Two electrons in a cavity of radius 1.5, lowest ³Pᵉ state: a lower bound from the local energy, built term by term

Electrons 1 and 2 move around a fixed centre. Their distances from it are a and b, and from each other u, and ∇ acts on the coordinates of both. A hard wall confines them to a ≤ 1.5 and b ≤ 1.5. E is the lowest level with orbital angular momentum 1 and even parity. In atomic units
  H = −∇²/2 + V, with V = 1/u.
A large variational calculation gives E ≈ 9.85511 (computed). The task is to prove a lower bound without a basis set.

Use Hylleraas's coordinates s = a + b, t = a − b and u. Let p = ab, and let c = (a² + b² − u²)/(2ab) be the cosine of the angle at the centre. So V = 1/u, and the configurations are |t| ≤ u ≤ s, with a ≤ 1.5 and b ≤ 1.5. The Cartesian coordinates x₁, y₁, x₂, y₂ are measured from the centre. The lowest state with angular momentum 0 about the z axis is unique and has no nodes beyond those that its symmetry forces, so it is χ times a function of s, t and u that is even in t, where χ = x₁y₂ − y₁x₂. As ∇²χ = 0, ∇²(χf) = χΔf, where Δf = ∇²f + 2∇χ·∇f/χ. Then
  |∇s|² = 2, |∇t|² = 2, |∇u|² = 2, ∇s·∇t = 0, ∇s·∇u = s(1 − c)/u, ∇t·∇u = t(1 + c)/u, Δs = 4s/p, Δt = −4t/p, Δu = 8/u.

The local energy of φ = χ exp(−S) is
  W = Hφ/φ = V + ΔS/2 − |∇S|²/2.
For any state ψ of this form, integration by parts gives ⟨ψ|H − W|ψ⟩ = ∫|∇ψ − ψ∇φ/φ|²/2 ≥ 0, so E ≥ inf W (Barta's inequality). Here S must be finite inside the region. It may have cusps, but no kink across a surface, which would add a delta function to W. W is concave in the coefficients of S, so optimizing them is a convex problem with one constraint for each configuration, and only a few constraints are active. Adding a multiple of f to S changes W at the rate Δf/2 − ∇S·∇f. It can raise the best bound by at most its coefficient times the sum of these rates, weighted by the active constraints' Lagrange multipliers. Limits are for ε → 0⁺. Where W diverges, the constraint is that its leading coefficient is not negative, and the rates are those of that coefficient. The rates use the printed coefficients. Multipliers and optimized values are only computed. The multipliers add up to 1, apart from those where W diverges, and negligible ones are left out. “Proved” means that W ≥ the bound, with its denominators cleared, was verified rigorously for all configurations by Bernstein subdivision. Proved bounds are rounded down, and the gaps and their percentages come from the bounds and E as printed.

Start with S = αu + β(ln(2.25 − a²) + ln(2.25 − b²)), for which
  W = (4α + 1)/u − α² − 5β/(2.25 − a²) − 2βa²/(2.25 − a²)² − 5β/(2.25 − b²) − 2βb²/(2.25 − b²)² − (−βa/(2.25 − a²) − βb/(2.25 − b²))² − (βb/(2.25 − b²) − βa/(2.25 − a²))² − αs(1 − c)(−βa/(2.25 − a²) − βb/(2.25 − b²))/u − αt(1 + c)(βb/(2.25 − b²) − βa/(2.25 − a²))/u.
With β = −1 and α = 0.5, E ≥ 6.7 is proved, which leaves a gap of 3.2 to the computed E.
At the optimum, the active constraints are:
  (1) s = 1.46, t = 0, u = 1.46 (in line on opposite sides of the centre): multiplier 1
  (2) s = 3 − ε, t = 0, u = 1 (both at the wall, 39° apart as seen from the centre): ε²W → −4β² − 4β, multiplier 1.1
Constraint (1) lies on s = u, t = 0, where
  W = (4α + 1)/u − 40β/(9 − u²) − 16βu²/(9 − u²)² − (α − 4βu/(9 − u²))².

Each new term comes from a scan of simple ones, with constants sized from the variational wave function. Every candidate in turn is added, with all the coefficients roughly optimized, and one is picked by how much of the gap it closes, with a penalty for a long Δf. The other candidates shown are sampled afterwards, favouring those that gain, but leaving out any that beat it or nearly tie. Pairs of the candidates shown are tried too, though some may be skipped. A pair is kept only if it looks clearly better than those tried that include the term picked and have no tiny coefficient. The search also tries dropping a term that it added earlier, or changing any constant in it. These tries are reported only when they are adopted.

Round 1. About 100 candidates are tried for a term γf, including these:
  f = a² + b², Δf = 20.
  f = u³/s², Δf = 12u(2 + c)/s² + 12u³/s⁴ − 8u³/(s²p).
  f = u²/s, Δf = 4(4 + c)/s + 4u²/s³ − 4u²/(sp).
  f = su, Δf = 2s(5 − c)/u + 4su/p.
  f = u²/(3 + u), Δf = 20/(3 + u) − 16u/(3 + u)² + 4u²/(3 + u)³.
  f = t²/(0.03 + t²), Δf = 4/(0.03 + t²) − 8t²/(p(0.03 + t²)) − 20t²/(0.03 + t²)² + 8t⁴/(p(0.03 + t²)²) + 16t⁴/(0.03 + t²)³.
With all the coefficients optimized again:
  f | rates at (1), (2) | weighted sum | best γ | bound
  a² + b² | 6.1, 0 | 6.1 | 0.49 | 9.6
  u³/s² | −5.4, 0 | −5.4 | −0.45 | 7.8
  u²/s | −2.7, 0 | −2.7 | −0.91 | 8.0
  su | 6.1, 0 | 6.1 | 0.27 | 8.3
  u²/(3 + u) | 0.22, 0 | 0.22 | 1.4 | 7.1
  t²/(0.03 + t²) | 67, 0 | 67 | no gain (meaning under about 1% of what is left to gain)
Keep a² + b², so that S = αu + β(ln(2.25 − a²) + ln(2.25 − b²)) + γ(a² + b²).
With γ = 0.49, β = −1 and α = −0.1, E ≥ 9.58 is proved, which leaves a gap of 0.28.
At the optimum, the active constraints are:
  (1) s = 2, t = 0, u = 1.3 (81° apart as seen from the centre): multiplier 1
  (2) s = 3 − ε, t = 0, u = 1 (both at the wall, 39° apart as seen from the centre): ε²W → −4β² − 4β, multiplier 0.64
Constraint (1) lies on t = 0, where
  W = −α²(s² − u²)/s² + (4α + 1)/u + 10γ − 40β/(9 − s²) − 16βs²/(9 − s²)² − (αu/s + γs − 4βs/(9 − s²))².

Round 2. About 100 candidates are tried for a term δf, including these:
  f = ln(1 + s + u), Δf = 8/(u(1 + s + u)) + 4s/(p(1 + s + u)) − 4/(1 + s + u)² − 2s(1 − c)/(u(1 + s + u)²).
  f = a⁴ + b⁴, Δf = 28a² + 28b².
  f = (s² + t²)², Δf = 96(s² + t²).
  f = ln(3 + s + u), Δf = 8/(u(3 + s + u)) + 4s/(p(3 + s + u)) − 4/(3 + s + u)² − 2s(1 − c)/(u(3 + s + u)²).
One more from the sample is left out, because its weighted sum of rates is unreliable.
With all the coefficients optimized again:
  f | rates at (1), (2) | weighted sum | best δ | bound
  ln(1 + s + u) | −0.44, 0 | −0.44 | no gain
  a⁴ + b⁴ | 7.9, 0 | 7.9 | 0.022 | 9.754
  (s² + t²)² | 31, 0 | 31 | 0.0027 | 9.676
  ln(3 + s + u) | −0.26, 0 | −0.26 | no gain
Keep a⁴ + b⁴, so that S = αu + β(ln(2.25 − a²) + ln(2.25 − b²)) + γ(a² + b²) + δ(a⁴ + b⁴).
With δ = 0.022, γ = 0.458, β = −0.999 and α = −0.11, E ≥ 9.751 is proved, which leaves a gap of 0.10.
At the optimum, the active constraints are:
  (1) s = 1.37, t = 0, u = 1.37 (in line on opposite sides of the centre): multiplier 0.58
  (2) s = 2.37, t = 0, u = 1.18 (60° apart as seen from the centre): multiplier 0.42
  (3) s = 3 − ε, t = 0, u = 1 (both at the wall, 39° apart as seen from the centre): ε²W → −4β² − 4β, multiplier 0.34

Round 3. About 100 candidates are tried for a term ηf, including these:
  f = ln(3 + u), Δf = 8/(u(3 + u)) − 2/(3 + u)².
  f = t²/(s + u), Δf = 4(s²u − 4st² − 7t²u)/(u(s + u)(s² − t²)).
  f = st²/(10 + s² + t²), Δf = 4s/(10 + s² + t²) − 4st²/(p(10 + s² + t²)) − 32st²/(10 + s² + t²)² − 8s³t²/(p(10 + s² + t²)²) + 8st⁴/(p(10 + s² + t²)²) + 16s³t²/(10 + s² + t²)³ + 16st⁴/(10 + s² + t²)³.
  f = u/(2 + s), Δf = 8/(u(2 + s)) − 2s(1 − c)/(u(2 + s)²) − 4su/(p(2 + s)²) + 4u/(2 + s)³.
  f = su.
  f = u³/(0.5 + s)³, Δf = 36u/(0.5 + s)³ − 18su(1 − c)/(0.5 + s)⁴ − 12su³/(p(0.5 + s)⁴) + 24u³/(0.5 + s)⁵.
  f = ln(0.5 + u), Δf = 8/(u(0.5 + u)) − 2/(0.5 + u)².
With all the coefficients optimized again:
  f | rates at (1), (2), (3) | weighted sum | best η | bound
  ln(3 + u) | 0.014, −0.15, 0 | −0.055 | −0.84 | 9.797
  t²/(s + u) | 0.73, 0.56, 0 | 0.66 | no gain
  st²/(10 + s² + t²) | 0.23, 0.30, 0 | 0.26 | no gain
  u/(2 + s) | −0.41, 0.17, 0 | −0.17 | −0.47 | 9.792
  su | 6.8, −5.4, 0 | 1.7 | 0.023 | 9.776
  u³/(0.5 + s)³ | −1.9, 0.48, 0 | −0.90 | −0.033 | 9.767
  ln(0.5 + u) | −0.13, −0.60, 0 | −0.33 | −0.091 | 9.783
Keep ln(3 + u), so that S = αu + β(ln(2.25 − a²) + ln(2.25 − b²)) + γ(a² + b²) + δ(a⁴ + b⁴) + η ln(3 + u).
With η = −0.8, δ = 0.022, γ = 0.4582, β = −0.9999 and α = 0.067, E ≥ 9.796 is proved, which leaves a gap of 0.059.
At the optimum, the active constraints are:
  (1) s = 1.28, t = 0, u = 1.28 (in line on opposite sides of the centre): multiplier 0.46
  (2) s = 2.06, t = 0, u = 2.06 (in line on opposite sides of the centre): multiplier 0.29
  (3) s = 2.45, t = 0, u = 0.78 (37° apart as seen from the centre): multiplier 0.25
  (4) s = 3 − ε, t = 0, u = 1 (both at the wall, 39° apart as seen from the centre): ε²W → −4β² − 4β, multiplier 0.32

Round 4. About 90 candidates are tried for a term ζf, including these:
  f = ln(0.5 + u).
  f = u/(2 + s)², Δf = 8/(u(2 + s)²) − 4s(1 − c)/(u(2 + s)³) − 8su/(p(2 + s)³) + 12u/(2 + s)⁴.
  f = u/(2 + s).
  f = t²/(1 + u), Δf = 4/(1 + u) − 8t²/(p(1 + u)) − 4t²(3 + c)/(u(1 + u)²) + 4t²/(1 + u)³.
  f = t⁴, Δf = 24t² − 16t⁴/p.
With all the coefficients optimized again:
  f | rates at (1), (2), (3), (4) | weighted sum | best ζ | bound
  ln(0.5 + u) | 0.108, −1.49, 1.36, 0 | −0.042 | −0.037 | 9.798
  u/(2 + s)² | −0.26, −0.13, 0.23, 0 | −0.10 | −0.32 | 9.816
  u/(2 + s) | −0.34, −0.72, 0.78, 0 | −0.17 | −0.14 | 9.812
  t²/(1 + u) | 0.88, 0.65, 1.1, 0 | 0.87 | no gain
  t⁴ | 0, 0, 0, 0 | 0 | no gain
Keep u/(2 + s)², so that S = αu + β(ln(2.25 − a²) + ln(2.25 − b²)) + γ(a² + b²) + δ(a⁴ + b⁴) + η ln(3 + u) + ζu/(2 + s)².
With ζ = −0.3, η = −0.7, δ = 0.025, γ = 0.447, β = −0.9999 and α = 0.06, E ≥ 9.815 is proved, which leaves a gap of 0.040.
At the optimum, the active constraints are:
  (1) s = 1.41, t = 0, u = 1.05 (96° apart as seen from the centre): multiplier 0.60997
  (2) s = 2.42, t = 0, u = 1.29 (64° apart as seen from the centre): multiplier 0.24
  (3) s = 2.31, t = 0, u = 2.31 (in line on opposite sides of the centre): multiplier 0.15
  (4) s = 2.99, t = 0, u = 0.1 (4° apart as seen from the centre): multiplier 0.00003
  (5) s = ε, t = 0, u = ε (both at the centre, in line on opposite sides of the centre): εW → 4α + ζ + 4η/3 + 1, multiplier 0.0041

Round 5. About 90 candidates are tried for a term κf, including these:
  f = s²t², Δf = 4s² + 4t².
  f = st²/(10 + s² + t²).
  f = ln(3 + a) + ln(3 + b), Δf = 4/(a(3 + a)) − 1/(3 + a)² + 4/(b(3 + b)) − 1/(3 + b)².
  f = t²/(5 + u²), Δf = 4/(5 + u²) − 8t²/(p(5 + u²)) − 4t²(7 + 2c)/(5 + u²)² + 16t²u²/(5 + u²)³.
  f = s, Δf = 4s/p.
  f = t²/(s + u).
With all the coefficients optimized again:
  f | rates at (1), (2), (3), (4), (5) | weighted sum | best κ | bound
  s²t² | 4.0, 12, 11, 18, 0 | 7.0 | 0.0033 | 9.832
  st²/(10 + s² + t²) | 0.24, 0.31, 0.30, 0.32, 0 | 0.27 | 0.057 | 9.830
  ln(3 + a) + ln(3 + b) | 0.71, −1.3, −0.98, −89, 2.7 | −0.018 | no gain
  t²/(5 + u²) | 0.33, 0.30, 0.19, 0.40, 0 | 0.30 | 0.040 | 9.827
  s | 2.91, −5.26, −3.81, −400, 8 | −0.038 | no gain
  t²/(s + u) | 0.81, 0.54, 0.43, 0.65, 1 | 0.69 | no gain
Keep s²t², so that S = αu + β(ln(2.25 − a²) + ln(2.25 − b²)) + γ(a² + b²) + δ(a⁴ + b⁴) + η ln(3 + u) + ζu/(2 + s)² + κs²t².
With κ = 0.0033, ζ = −0.28, η = −0.7, δ = 0.0236, γ = 0.4518, β = −0.9999 and α = 0.0543, E ≥ 9.831 is proved, which leaves a gap of 0.024.

In all, S = 0.0543u − 0.9999(ln(2.25 − a²) + ln(2.25 − b²)) + 0.4518(a² + b²) + 0.0236(a⁴ + b⁴) − 0.7 ln(3 + u) − 0.28u/(2 + s)² + 0.0033s²t²
gives E ≥ 9.831. The gap is 0.76% of the first one. Optimized, all the terms give 9.832, and leaving out one that was added earlier would give:
  without a² + b²: 9.01
  without a⁴ + b⁴: 9.750
  without ln(3 + u): 9.806
  without u/(2 + s)²: 9.812